The best shape of cluster for the Hubbard model on the Bernal bilayer of honeycomb lattices at n = 3/4

Spin-½ electrons move on an infinite two-dimensional lattice with sites A, B, C and D in each cell. Each cell's bonds, with the far end's cell offset in brackets, are of two types:
  α (in the layers): A–B, C–D, B–A(1,0), D–C(1,0), B–A(0,1), D–C(0,1)
  β (between the layers): B–C
Coordination numbers are 3 for A and D, and 4 for B and C.

  H = −Σ_bonds t T_ij + Σ_sites U d_i,

with T_ij = Σ_σ (c†_iσ c_jσ + h.c.), n_i = n_i↑ + n_i↓ and d_i = n_i↑ n_i↓. Here t = 1 and U = 3. There are n = 3/4 electrons per site, or 3 per cell, and e is the ground-state energy per site.

Which of these clusters of five sites gives the highest lower bound on e? Sites are named by position, so B10 is site B of cell (1,0).
  (a) A01 B01 B10 C10 A11
  (b) A01 B01 C01 B10 A11
  (c) B00 C00 D00 C01 C10
  (d) B00 C00 D00 B01 C01
  (e) B00 C00 D00 A01 B01
  (f) A00 B00 C00 A01 A10
  (g) B00 C00 D00 A01 A10

Bounds are rounded outwards (lower ones down, upper ones up). Gaps come from the printed numbers.

Averaging a ground state over the lattice's symmetries keeps its energy and gives equivalent terms equal means. The equivalent sites are A ~ D and B ~ C. So if a cluster operator h has the same total coefficient, for each type of term, as one cell of H − μ Σ n_i, then 4e − 3μ = ⟨h⟩, which is at least the lowest level λ of h over all sectors of particle number and Sᶻ. Each bound has its own best μ, and a cluster's means refer to a mixture of the lowest states of h with the right density. A cell has six α bonds and one β bond, so with the sites numbered as listed, equal weights are:
cluster | bonds | shape | weight of a bond (α, β) | of a site (A, B)
(a) | α 12 25 35, β 34 | path | 2, 1 | 1, 2/3
(b) | α 12 25 45, β 23 | tree | 2, 1 | 1, 2/3
(c) | α 23 34 35, β 12 | tree | 2, 1 | 2, 1/2
(d) | α 23 35, β 12 45 | path | 3, 1/2 | 2, 1/2
(e) | α 14 23 45, β 12 | path | 2, 1 | 1, 2/3
(f) | α 12 24 25, β 23 | star | 2, 1 | 2/3, 1
(g) | α 14 15 23, β 12 | tree | 2, 1 | 2/3, 1

Upper bounds come from trial states. Uncorrelated sites, filled at random so as to minimize just the on-site terms, have energy 0. A Hartree–Fock state with no appreciable local spins and about equal densities on equivalent sites gives e ≤ −1.0942. Separate strips holding 6/7 of the bonds, in matrix-product states of bond dimension 50, give e ≤ −0.9805. A gap is the distance from a lower bound to −1.0942, relative to the energy 1.0942 gained over the uncorrelated sites.

Each bound is at its best μ. N lists the particle numbers in one optimal mixture, with uncertified probabilities.
cluster | equal weights | optimized weights | gap | N | seconds
(a) | −1.9235 | −1.8319 | 67% | 3 (0.21), 4 (0.79) | 0.2
(b) | −1.8549 | −1.6784 | 53% | 3 (0.226), 4 (0.758), 5 (0.016) | 0.3
(c) | −1.7046 | −1.6296 | 49% | 3 (0.23), 4 (0.77) | 0.2
(d) | −1.9382 | −1.8850 | 72% | 3 (0.32), 4 (0.68) | 0.2
(e) | −1.9854 | −1.8936 | 73% | 3 (0.28), 4 (0.72) | 0.2
(f) | −1.5587 | −1.4583 | 33% | 2 (0.10), 3 (0.12), 4 (0.78) | 0.1
(g) | −1.9339 | −1.7990 | 64% | 3 (0.38), 4 (0.62) | 0.2

Cluster (f) is best either way. Reweighting helps (b) most, by 0.1765.

The weights of (e), at μ = −0.32, round to
  h = −3.39 T_14 − 0.05 T_23 − 2.56 T_45 − T_12 + 0.02 d_3 + 5.98 d_4 + 4.05 d_1 + 0.05 d_2 + 1.9 d_5 + 0.03 n_3 + 0.61 n_4 + 0.23 n_1 + 0.33 n_2 + 0.08 n_5.
With 0, 1, 2, … electrons the lowest levels are about 0.00, −3.94, −6.571, −6.612, −6.615, −6.54, −6.41, −4.92, −2.52, 4.92, 14.56. The proved minimum gives e ≥ [−6.6152 − 0.32 × 3]/4 = −1.8938. A separate certificate, not shown, has less rounded coefficients, and its own minimum over all particle numbers gives −1.8936.

The weights of (c), at μ = −0.06, round to
  h = −2.55 T_23 − 3.45(T_34 + T_35)/2 − T_12 + 6 d_3 + 0.88 d_1 + 3.65 d_2 + 1.47(d_4 + d_5)/2 + 0.12 n_3 + 0.29 n_1 + 0.11 n_2 − 0.28(n_4 + n_5)/2.
The levels are about 0.00, −3.54, −6.01, −6.340, −6.340, −6.22, −5.75, −4.06, −2.00, 4.13, 12.48. The proved minimum gives e ≥ [−6.3403 − 0.06 × 3]/4 ≥ −1.6301. A separate certificate with less rounded coefficients gives −1.6296.

For (f), at μ = 0.41, h is the sum over rows of the coefficient times the average of the operators.
operators | equal share | mean at equal shares (uncertified) | optimized coefficient, rounded
d_i on B and C, total 6:
  d_2 | 1/2 | 0.17 | 6.03
  d_3 | 1/2 | 0.01 | −0.03
n_i on B and C, total −0.82:
  n_2 | 1/2 | 0.89 | −0.84
  n_3 | 1/2 | 0.95 | 0.02
The terms that leave no choice add −6(T_12 + T_24 + T_25)/3 − T_23 + 6(d_1 + d_4 + d_5)/3 − 0.82(n_1 + n_4 + n_5)/3.
The levels are about 0.00, −4.16, −7.065, −7.065, −7.063, −7.060, −6.84, −5.39, −3.89, 1.29, 8.72. The proved minimum gives e ≥ [−7.0653 + 0.41 × 3]/4 ≥ −1.4589. A separate certificate with less rounded coefficients gives −1.4583. Equal weights let ⟨d_2⟩ exceed ⟨d_3⟩ by 0.16, and the optimum brings both to about 0.12.

The gap 0.3641 of (f) splits among the terms of H by the difference of their uncertified means:
term | coefficient per site | mean in the bound | in the best trial state | part of the gap
T_ij on α bonds | −1.5 | 1.0416 | 0.8666 | 0.263
T_ij on β bonds | −0.25 | 0.5871 | 0.8786 | −0.073
d_i on A and D | 1.5 | 0.0482 | 0.1165 | 0.102
d_i on B and C | 1.5 | 0.1191 | 0.1670 | 0.072

Two shapes can share H, each adding its own λ. Pairing (f) with (c) gives −1.4579, and pairing it with (a), (b), (d), (e) or (g) gains nothing at this precision.

Result: −1.4579 ≤ e ≤ −1.0942, a gap of 33%. The lower bound comes from pairing (f) with (c), by a separate certificate that is not shown.

With U tripled, the optimized bounds become (a) −1.4273, (b) −1.3144, (c) −1.2787, (d) −1.4747, (e) −1.4875, (f) −1.1667 and (g) −1.3944, so the lead is unchanged.